Delsarte–Yudin and Cohn–Woo three-point bounds for 14 axes on ℝP⁷ with the long-range repulsion −√r

N = 14 undirected axes in ℝ⁸ act as classical particles. Two at an angle θ have the distance r = sin θ. The energy E sums −√r over all 91 pairs, and E₀ is its minimum.

Bounds are rounded outwards (lower ones down, upper ones up). The percentages that pairs and triples leave or close come from the printed bounds.

With t = cos²θ, a pair has f(t) = −(1 − t)^(1/4). The zonal polynomials of ℝP⁷ are P₁ = (8t − 1)/7, P₂ = (40t² − 20t + 1)/21, P₃ = (896t³ − 840t² + 180t − 5)/231, P₄ = (3840t⁴ − 5376t³ + 2240t² − 280t + 5)/429, … By the addition theorem, each structure factor S_k = 1 + (1/7) Σ_pairs P_k(t) is a sum of squares. For h = Σ c_k P_k,
E = 98 c₀ − 7 h(1) + Σ_pairs (f − h) + 7 Σ_(k≥1) c_k S_k,
so E₀ ≥ 98 c₀ − 7 h(1) if h ≤ f and c₁, c₂, … ≥ 0.

Where should h touch f? The uniform moments are ⟨t^j⟩ = 1/8, 3/80, … If S₁ to S_m vanished, a particle's 13 partners would have Σ t^j = 14⟨t^j⟩ − 1 = 3/4, −19/40, … up to j = m. Rule m, the Gauss or Radau quadrature for these sums, puts w partners at each root t of a polynomial. As f's derivatives are nonnegative, its Hermite interpolant there is an h ≤ f. Each has c_k ≥ 0, and proves E₀ ≥ 7 Σ w f. The last column is the rule's own 1 + Σ w P_(m+1)(t), which no real configuration can make negative. All entries are calculated from the unrounded t and w.
m | polynomial | t (w) | f(t) | lower bound | S_(m+1)
1 | 52t − 3 | 0.058 (13) | −0.9853 | −89.65811 | 0.99
At m = 2, the rule has a root outside (0, 1). Rule 1 has S₃ = 1.2, S₄ = 0.86, S₅ = 1.1, S₆ = 0.94, S₇ = 1.0, and nothing negative up to k = 12, so by duality those degrees add nothing.

The tangent at t = 0.05 is, to 7 decimals,
h = −0.9872585 + 0.2598049(t − 0.05)
= −1.0002488 + 0.2598049t
= −0.9677732 + 0.2273293 P₁.
Here f − h = (t − 0.05)² f⁽²⁾(ξ)/2 ≥ 0, h(1) = −0.7404439 and E₀ ≥ −89.6587.

Rule 1 needs equiangular axes with Σ_z (x·z)(z·y) = (7/4) x·y. Among the 12 triangles on a pair, positive minus negative products of cosines would number (−1/4)/√t = −1.0408, so 5.4796 would be positive, which isn't an integer. About one particle, each of its partners would see others at azimuthal cosines 0.194 (×5.48), −0.316 (×6.52), so (from the unrounded values) their structure factors on S⁶ would start 0, 0, 1.25, 0.94, 1.01, 1.21.

For three distinct particles x, y, z let u = x·y, v = x·z, p = y·z − uv and q = (1 − u²)(1 − v²). The zonal polynomials of the azimuths about x become Q₀ = 1, Q₁ = p, Q₂ = (7p² − q)/6, Q₃ = (3p³ − pq)/2, Q₄ = (33p⁴ − 18p²q + q²)/16, Q₅ = (143p⁵ − 110p³q + 15pq²)/48, … Averaged over triples, for i, j of the parity of k, M_k[i, j] = 12⟨u^i v^j Q_k⟩ + ⟨u^(i+j) (1 − u²)^k⟩ is positive semidefinite, by the same addition theorem, and the Gram determinant requires q ≥ p². A semidefinite program adds this up to total degree D, and interval arithmetic verifies its bound (D = 20 lost precision and is left out).
D | moments | nearest shells t (w) with w > 0.06, uncertified | lower bound | seconds
8 | 14 | 0.06 (13) | no gain | 0.3
12 | 33 | 0.06 (13) | no gain | 0.5
16 | 63 | 0.06 (13) | no gain | 0.7

The best of 1000 numerical descents has, numerically, 2 kinds of site (8 + 6). Its pairs lie at t = 0 (×3), 0.013 (×12), 0.051 (×12), 0.057 (×24), 0.063 (×12), 0.081 (×24), 0.103 (×4), where f = −1.000, −0.9967, −0.9871, −0.9855, −0.9840, −0.9790, −0.9731 (at the unrounded t). Its verified energy gives −89.65811 ≤ E₀ ≤ −89.65198. Random positions average −87.707, so the correlation energy (the amount that the upper bound saves) is 1.945. Pairs alone leave 0.32% of the correlation energy. Triples close 0% of that at D = 8, 0% at D = 12 and 0% at D = 16, leaving 0.32%.